The size of the ground state of a sum of inverse powers, from energies alone

In the continuum in three dimensions, H = −∇² + V(r) (ħ = 1, mass ½), with V(r) = −1/√r − 2/r. Without its wavefunction, bound the ground state's kinetic energy ⟨T⟩, ⟨r²⟩, ⟨1/r⟩, the probability P of r < 2, and the polarizability α, defined by the second-order shift −½αF² under a potential Fz. Each gap is relative to the middle of its interval.

Bounds are rounded outwards (lower ones down, upper ones up), and the least transition energy Δ is rounded down. Gaps and other percentages come from the printed numbers.

Validated node counts give −1.990971 < E < −1.99097 for the ground state, and put the lowest p level above −0.784014. So every dipole transition costs at least Δ = 1.20695. The Thomas–Reiche–Kuhn sum Σ(Eₙ − E)|⟨n|z|0⟩|² = 1 then gives ⟨r²⟩ ≤ 3/Δ ≤ 2.4857 and ⟨T⟩ ≥ 3Δ/4 ≥ 0.90521 (Bertlmann–Martin).

For any f, the ground-state energy E(δ) of H + δf is concave in δ, with slope ⟨f⟩ at 0. So ⟨f⟩ lies between (E(δ) − E)/δ and (E − E(−δ))/δ, which need only lower bounds on E(±δ) and the upper bound on E. A numerical wavefunction was used to choose the size of δ, but any δ gives valid bounds.

For f = T, which changes the mass:
δ | E(δ) above | lower | E(−δ) above | upper | gap
0.1 | −1.8561 | 1.34 | −2.1532 | 1.63 | 20%
0.02 | −1.962056 | 1.445 | −2.020969 | 1.500 | 3.7%
0.004 | −1.985103 | 1.466 | −1.996882 | 1.478 | 0.82%

For f = r², H − δf is unbounded below, which gives no upper bound:
δ | E(δ) above | lower
0.1 | −1.8200 | 1.70
0.02 | −1.953109 | 1.893
0.004 | −1.983179 | 1.947

For f = 1/r:
δ | E(δ) above | lower | E(−δ) above | upper | gap
0.2 | −1.75755 | 1.167 | −2.24279 | 1.260 | 7.7%
0.04 | −1.942820 | 1.203 | −2.039857 | 1.223 | 1.6%
0.008 | −1.981282 | 1.2110 | −2.000689 | 1.2149 | 0.32%

For P, f is 1 inside r = 2 and 0 outside:
δ | E(δ) above | lower | E(−δ) above | upper | gap
0.2 | −1.81907 | 0.859 | −2.16718 | 0.882 | 2.6%
0.04 | −1.956207 | 0.8690 | −2.025905 | 0.8734 | 0.51%
0.008 | −1.984004 | 0.8707 | −1.997944 | 0.8718 | 0.13%

From ⟨T⟩ ≤ 1.478, Heisenberg's inequality gives ⟨r²⟩ ≥ 2.25/⟨T⟩ ≥ 1.5223, and its Coulomb version gives ⟨1/r⟩ ≤ √⟨T⟩ ≤ 1.2158. The first is exact for a Gaussian and the second for an exponential. At the uncertified true values, ⟨T⟩ ≈ 1.4723, ⟨r²⟩ ≈ 1.9636 and ⟨1/r⟩ ≈ 1.2130, these two inequalities miss by 22% and 0.032%, while the sum rule misses ⟨r²⟩ by 27% and ⟨T⟩ by 39%.

Altogether 1.947 ≤ ⟨r²⟩ ≤ 2.4857. Since α = 2Σ|⟨n|z|0⟩|²/(Eₙ − E), Cauchy–Schwarz with the sum rule gives α ≥ ⟨r²⟩²/4.5 ≥ 0.84 (Kirkwood), and replacing each denominator by Δ gives α ≤ 2⟨r²⟩/(3Δ) ≤ 1.38.

The same steps for other parameters, each with its own small δ:
- V = −1/√r − 0.5/r has Δ = 0.2976 and 0.2232 ≤ ⟨T⟩ ≤ 0.3187, so 7.059 ≤ ⟨r²⟩ ≤ 10.09, which miss the uncertified 8.5505 by 17% and 18%. Concavity gives ⟨r²⟩ ≥ 8.496, so 16.0 ≤ α ≤ 22.7.
- V = −1/√r − 6/r has Δ = 7.5381 and 5.653 ≤ ⟨T⟩ ≤ 9.854, so 0.2283 ≤ ⟨r²⟩ ≤ 0.398, which miss the uncertified 0.30279 by 25% and 31%. Concavity gives ⟨r²⟩ ≥ 0.2996, so 0.0199 ≤ α ≤ 0.0352.